Moment hierarchy for the spin-1/2 XXZ model in a field on the stacked anisotropic triangular lattice, J = (0.2, 0.3, 1), Δ = 2, h = 2

Spins 1/2 with Pauli matrices X, Y, Z sit on the infinite stacked anisotropic triangular lattice (identical layers directly above each other). Its 3D cell has one site (A), and A(0,1,0) is A shifted by (0,1,0) cells. Each cell's four bonds form three symmetry classes:
class 1, J₁ = 0.2: A–A(0,1,0), A–A(1,−1,0) (in a layer, making sheets)
class 2, J₂ = 0.3: A–A(1,0,0) (in a layer, making chains)
class 3, J₃ = 1: A–A(0,0,1) (between layers, making chains)
H = Σ J (XᵢXⱼ + YᵢYⱼ + Δ ZᵢZⱼ) − h Σ Zᵢ counts each bond once, with Δ = 2 and h = 2. Bound the ground-state energy per site, e.

Bounds and proved ranges are rounded outwards (lower ends down, upper ends up). Gaps and percentages come from the printed numbers.

Let t₁, t₂, t₃ be the means of ⟨XX + YY⟩ over each class, z₁, z₂, z₃ those of ⟨ZZ⟩ over each class and m that of ⟨Z⟩ over the sites. Then e = 0.4 t₁ + 0.3 t₂ + t₃ + 0.8 z₁ + 0.6 z₂ + 2z₃ − 2m. Averaged over spin rotations about z, a bond has ⟨XX⟩ = ⟨YY⟩ = t/2. Let each bond take the field (10/17)|J| from each end. One bond splits into blocks with ZZ = −1 and 1, with levels −0.8, 0, 14/85, 54/85 in class 1; −1.2, 0, 21/85, 81/85 in class 2; −4, 0, 14/17, 54/17 in class 3. Term by term, e ≥ −2 × 0.8 − 1.2 − 4 = −6.8000.

Any state bounds e from above. These repeat a unit along the given cell vectors, perhaps with commuting or disjoint gates on top, so that interval arithmetic can evaluate them on the infinite lattice.
optimized unit | repeated by | e ≤
two unentangled spins | (1,0,1) (1,0,−1) (0,1,0) | −2.6 + 10⁻⁶
two spins with 8 commuting gates exp(−iθSᶻSᶻ), one a bond, in local axes | (1,0,1) (1,0,−1) (0,1,0) | −2.9126
one 14-site cluster | (2,0,0) (1,−3,1) (0,1,2) | −2.8810
one 14-site cluster joined by two 4-site gates | (3,−2,1) (1,−1,−2) (0,2,0) | −2.9051

The matrix ⟨P†Q⟩ over any list of operators is positive semidefinite in every state. A ground state averaged over symmetries keeps its energy, so entries can be equated under translations and 8 point operations, and many vanish or coincide by spin symmetries and time reversal. Optimizing over the remaining entries, or moments, is a semidefinite program, whose dual certificate is verified in interval arithmetic. The list is centred on A, with 1 included, and reach is the sum of an operator's sites' distances from the centre, in bonds. For example, with A, A(0,1,0), A(1,0,0), A(0,0,1) as sites 0 to 3, the matrix's real part includes
P \ Q | X₀ | X₁ | X₂ | iZ₀Y₂ | iZ₀Y₃
X₀ | 1 | (1/2)t₁ | (1/2)t₂ | (1/2)t₂ | (1/2)t₃
X₁ | (1/2)t₁ | 1 | (1/2)t₁ | 0 | 0
X₂ | (1/2)t₂ | (1/2)t₁ | 1 | −z₂ | 0
iZ₀Y₂ | (1/2)t₂ | 0 | −z₂ | 1 | ⟨Y₂Y₃⟩
iZ₀Y₃ | (1/2)t₃ | 0 | 0 | ⟨Y₂Y₃⟩ | 1

rung | operators added (how many) | moments | e ≥ | relative gap to −2.9126 | seconds
1 | X, Y, Z to reach 1 (27); H's own bond strings to reach 1 (24) | 41 | −3.5368 | 21% | <0.1
2 | X, Y, Z to reach 2 (105); H's own bond strings to reach 3 (174) | 781 | −3.5264 | 21% | 1
3 | other Pauli strings on bonds to reach 2 (84) | 912 | −3.2269 | 11% | 2
4 | X, Y, Z to reach 3 (273); H's own bond strings to reach 4 (246); other Pauli strings on bonds to reach 4 (492) | 2644 | −3.1251 | 7.3% | 20

Starting from rung 3's −3.2269, each group of operators is either dropped or extended by one shell, and the extensions' gains were used to choose rung 4:
operators | e ≥ if dropped | next reach (how many) | moments | e ≥ if extended
X, Y, Z | −3.5189 | 3 (273) | 1296 | −3.1846
H's own bond strings | −3.2675 | 4 (246) | 1207 | −3.2266
other Pauli strings on bonds | −3.5264 | 3 (348) | 1550 | −3.1422
Dropping other Pauli strings on bonds costs most, 0.2995 or 95% of that rung's gap. Of the extensions that were run, that of other Pauli strings on bonds gains most, 0.0847 or 27% of that rung's gap.

Rung 4 raises the −6.8000 found by hand to −3.1251, with a separate certificate that isn't printed. So −3.1251 ≤ e ≤ −2.9126, which is 0.3126 to 0.5251 below the unentangled state's −2.6. Diagonalizing 16 sites with periods (2,−2,−1) (1,2,−1) (1,0,2) gives an uncertified −2.4137, which the upper bound rules out for the infinite lattice. Minimizing and maximizing a mean under rung 3 and e ≤ −2.9126 bounds it too.
symmetry-averaged mean | rung 4, uncertified | best trial state | proved range
t₁ | −0.090 | −0.031 | −0.574 to 0.315
t₂ | −0.191 | −0.105 | −0.867 to 0.516
t₃ | −0.784 | −0.534 | not run
z₁ | −0.225 | −0.001 | not run
z₂ | −0.549 | −0.845 | not run
z₃ | −0.837 | −0.914 | not run
m | 0.033 | 0.000 | −0.078 to 0.248
XX on A–A(1,0,1) (2 steps) | 0.064 | not run | −0.318 to 0.445
XX on A–A(0,1,1) (2 steps) | 0.035 | not run | −0.214 to 0.322
XX on A–A(1,1,1) (3 steps) | −0.036 | not run | −0.596 to 0.549
XX on A–A(1,−2,1) (3 steps) | −0.032 | not run | not run
XX on A–A(1,1,2) (4 steps) | 0.033 | not run | not run

At other values of h, rung 3 and a state with commuting gates, its repeating unit and angles chosen afresh for each row, give these bounds, beside some of the rung's uncertified means:
h | e ≥ | e ≤ | relative gap | m | XX on A–A(1,0,1)
0.5 | −3.1731 | −2.9126 | 8.9% | 0.01 | 0.08
1 | −3.1835 | −2.9126 | 9.3% | 0.03 | 0.09
1.5 | −3.2012 | −2.9126 | 9.9% | 0.04 | 0.09
2.5 | −3.2613 | −2.9126 | 12% | 0.08 | 0.10
3 | −3.3066 | −2.9126 | 14% | 0.10 | 0.11
4 | −3.4408 | −2.9126 | 18% | 0.17 | 0.15